Moment hierarchy for the spin-1/2 Heisenberg model on a modulated pyrochlore lattice, J = (1, 0.6, 0.8, 0.8)

Spins 1/2 sit on an infinite pyrochlore lattice with a periodic pattern of couplings. Its 3D cell has four sites (A1 to A4), and A4(0,0,−1) is A4 shifted by (0,0,−1) cells. Each cell's twelve bonds form four symmetry classes:
class 1, J₁ = 1: A1–A4(0,0,−1), A2–A3 (making dimers)
class 2, J₂ = 0.6: A1–A2, A1–A3(0,1,0), A2–A4(−1,0,−1), A3–A4 (making chains)
class 3, J₃ = 0.8: A1–A2(1,0,0), A1–A3, A2–A4, A3–A4(0,−1,−1) (making chains)
class 4, J₄ = 0.8: A1–A4, A2–A3(−1,1,0) (making dimers)
H = Σ J Sᵢ·Sⱼ counts each bond once, with ħ = 1. Bound the ground-state energy per site, e.

Bounds and proved ranges are rounded outwards (lower ends down, upper ends up), and a tiny safety margin can shift even round values. Gaps and percentages come from the printed numbers.

Let c₁, c₂, c₃, c₄ be the means of ⟨S·S⟩ over each class. Then e = 0.5 c₁ + 0.6 c₂ + 0.8 c₃ + 0.4 c₄. Squares give a first bound. Their four-spin terms cancel by S×S = iS, and an unbonded pair is given its extreme S·S.
Let S be A1's spin, and L₁ the spin of A4(0,0,−1), L₂ the sum over A2, A3(0,1,0), L₃ the sum over A2(1,0,0), A3 and L₄ the spin of A4. For U = −2.2 S − 0.5 L₁ − 0.2 L₂ − 0.35 L₃ − 0.36 L₄ + iS×(L₁ + 0.4 L₂ + 0.7 L₃ + 0.72 L₄) and V = 1.1 + S·(L₁ + 0.4 L₂ + 0.7 L₃ + 0.72 L₄),
  0 ≤ U†·U + V² = 4.84 + 6.8 S·L₁ + 3.2 S·L₂ + 5.18 S·L₃ + 5.2992 S·L₄ + L₁² + 0.8 L₁·L₂ + 1.4 L₁·L₃ + 1.44 L₁·L₄ + 0.16 L₂² + 0.56 L₂·L₃ + 0.576 L₂·L₄ + 0.49 L₃² + 1.008 L₃·L₄ + 0.5184 L₄².
On average S·L₁ = c₁, S·L₂ = 2c₂, S·L₃ = 2c₃, S·L₄ = c₄, L₁² = 0.75, L₁·L₂ ≤ 0.25 + c₃, L₁·L₃ ≤ 0.25 + c₂, L₁·L₄ ≤ 0.25, L₂² ≤ 2, L₂·L₃ ≤ 0.5 + c₁ + c₄, L₂·L₄ ≤ 0.25 + c₃, L₃² ≤ 2, L₃·L₄ ≤ 0.25 + c₂ and L₄² = 0.75, so 7.36 c₁ + 8.808 c₂ + 11.736 c₃ + 5.8592 c₄ ≥ −8.8648.
Multiplying by 0.06817 gives e ≥ −0.60432 + R, with the remainder R = −0.00174 c₁ − 0.00045 c₂ − 0.00005 c₃ + 0.00058 c₄ (rounded away from zero). Since c₁ ≤ 1/4, c₂ ≤ 1/4, c₃ ≤ 1/4 and c₄ ≥ −3/4, R ≥ −0.001. So e ≥ −0.6054.

Any state bounds e from above. These repeat a unit along the given cell vectors, perhaps with commuting or disjoint gates on top, so that interval arithmetic can evaluate them on the infinite lattice.
optimized unit | repeated by | e ≤
eight unentangled spins | (1,1,1) (1,−1,0) (0,0,1) | −0.275 + 10⁻⁶
eight spins with 24 commuting gates exp(−iθSᶻSᶻ), one a bond, in local axes | (1,1,1) (1,−1,0) (0,0,1) | −0.4227
one 16-site cluster | (1,1,1) (1,−1,1) (1,−1,−1) | −0.3990
one 16-site cluster joined by four 4-site gates | (1,−1,1) (1,−1,−1) (0,2,1) | −0.4433

The matrix ⟨P†Q⟩ over any list of operators is positive semidefinite in every state. A ground state averaged over symmetries keeps its energy, so entries can be equated under translations and 4 point operations, and many vanish or coincide by spin symmetries and time reversal. Optimizing over the remaining entries, or moments, is a semidefinite program, whose dual certificate is verified in interval arithmetic. The list is centred on A1, with 1 included, and reach is the sum of an operator's sites' distances from the centre, in bonds. For example, with A1, A4(0,0,−1), A2 as sites 0 to 2, the matrix's real part, summed over components, includes
P \ Q | S₀ | S₁ | S₂ | iS₀×S₁ | iS₀×S₂
S₀ | 3/4 | c₁ | c₂ | −c₁ | −c₂
S₁ | c₁ | 3/4 | ⟨S₁·S₂⟩ | c₁ | 0
S₂ | c₂ | ⟨S₁·S₂⟩ | 3/4 | 0 | c₂
iS₀×S₁ | −c₁ | c₁ | 0 | 3/8 − (1/2)c₁ | (1/2)⟨S₁·S₂⟩
iS₀×S₂ | −c₂ | 0 | c₂ | (1/2)⟨S₁·S₂⟩ | 3/8 − (1/2)c₂

rung | operators added (how many) | moments | e ≥ | relative gap to −0.4433 | uncertified c₁, c₂, c₃, c₄ | seconds
1 | Sᵢ to reach 1 (7) | 13 | −0.8251 | 86% | −0.750, 0.750, −0.750, −0.750 | <0.1
2 | Sᵢ to reach 2 (25) | 79 | −0.8251 | 86% | −0.750, 0.750, −0.750, −0.750 | <0.1
3 | Sᵢ·Sⱼ on bonds to reach 2 (12) | 109 | −0.5761 | 30% | −0.494, 0.197, −0.343, −0.431 | <0.1
4 | Sᵢ×Sⱼ on bonds to reach 3 (30) | 487 | −0.4975 | 12% | −0.432, 0.126, −0.284, −0.324 | <0.1
5 | rank-2 SᵢSⱼ on bonds to reach 2 (12) | 487 | −0.4975 | 12% | −0.432, 0.126, −0.284, −0.324 | 0.1
6 | products of spins two steps apart to reach 2 (81) | 1339 | −0.4934 | 11% | −0.429, 0.116, −0.276, −0.319 | 1
7 | three-spin products to reach 2 (60) | 1339 | −0.4844 | 9.3% | −0.424, 0.122, −0.270, −0.322 | 1
8 | Sᵢ·Sⱼ on bonds to reach 4 (48); Sᵢ×Sⱼ on bonds to reach 4 (48); rank-2 SᵢSⱼ on bonds to reach 4 (48); three-spin products to reach 3 (140) | 3364 | −0.4743 | 7.0% | −0.434, 0.153, −0.277, −0.320 | 12
Rank 2 is the symmetric traceless part of the tensor product, and pairs two steps apart get all three products. Three-spin products live on connected triples, as Sᵢ(Sⱼ·Sₖ) and Sᵢ·(Sⱼ×Sₖ). The levels of a three-arm star require c₁ + c₃ + c₄ ≥ −1.25, but rungs 1, 2 and 3 have −2.250, −2.250 and −1.268. Rung 4 has −1.040.

Starting from rung 7's −0.4844, each group of operators is either dropped or extended by one shell, and the extensions' gains were used to choose rung 8:
operators | e ≥ if dropped | next reach (how many) | moments | e ≥ if extended
Sᵢ | −0.4984 | 3 (73) | 2836 | −0.4836
Sᵢ·Sⱼ on bonds | −0.4844 | 3 (30) | 1621 | −0.4840
Sᵢ×Sⱼ on bonds | −0.4984 | 4 (48) | 2215 | −0.4840
rank-2 SᵢSⱼ on bonds | −0.4844 | 3 (30) | 1621 | −0.4844
products of spins two steps apart | −0.4881 | not run | – | –
three-spin products | −0.4934 | 3 (140) | 2050 | −0.4749
Of the extensions that were run, that of three-spin products gains most, 0.0095 or 23% of that rung's gap. Adding Sᵢ·Sⱼ on bonds gained 0.249 at first, but none of that is lost by dropping them now.

Rung 8 raises the −0.6054 worked out above to −0.4743, with a separate certificate that isn't printed. So −0.4743 ≤ e ≤ −0.4433, which is 0.1683 to 0.1993 below the unentangled state's −0.275. Diagonalizing 16 sites with periods (1,1,1) (1,−1,1) (1,−1,−1) gives an uncertified −0.4885, which the lower bound rules out for the infinite lattice. Minimizing and maximizing a mean under rung 7 and e ≤ −0.4433 bounds it too.
symmetry-averaged mean | rung 8, uncertified | best trial state | proved range
c₁ | −0.434 | −0.415 | −0.669 to −0.119
c₂ | 0.153 | 0.176 | −0.169 to 0.233
c₃ | −0.277 | −0.279 | not run
c₄ | −0.320 | −0.296 | −0.568 to −0.043
S·S on A1–A2(0,1,0) (2 steps) | −0.118 | not run | −0.290 to 0.175
S·S on A1–A2(0,0,−1) (2 steps) | 0.152 | not run | −0.127 to 0.238
S·S on A1–A1(1,−1,0) (3 steps) | 0.157 | not run | ≥ −0.389
S·S on A1–A1(1,0,1) (3 steps) | −0.141 | not run | not run
S·S on A1–A1(1,1,1) (4 steps) | 0.162 | not run | not run

At other values of the spin S, rung 7 and a state with commuting gates, its repeating unit and angles chosen afresh for each row, give these bounds, beside the rung's uncertified means, all divided by S²:
S | e/S² ≥ | e/S² ≤ | relative gap | c₁ | c₂ | c₃ | c₄ | S·S on A1–A2(0,1,0)
1 | −1.5045 | −1.3792 | 9.1% | −1.30 | 0.72 | −1.04 | −1.13 | −0.60
3/2 | −1.3634 | −1.2825 | 6.3% | −1.19 | 0.82 | −1.04 | −1.08 | −0.72
2 | −1.2951 | −1.2355 | 4.8% | −1.13 | 0.87 | −1.03 | −1.06 | −0.79
5/2 | −1.2550 | −1.2077 | 3.9% | −1.11 | 0.89 | −1.02 | −1.05 | −0.83
3 | −1.2285 | −1.1893 | 3.3% | −1.09 | 0.91 | −1.02 | −1.04 | −0.86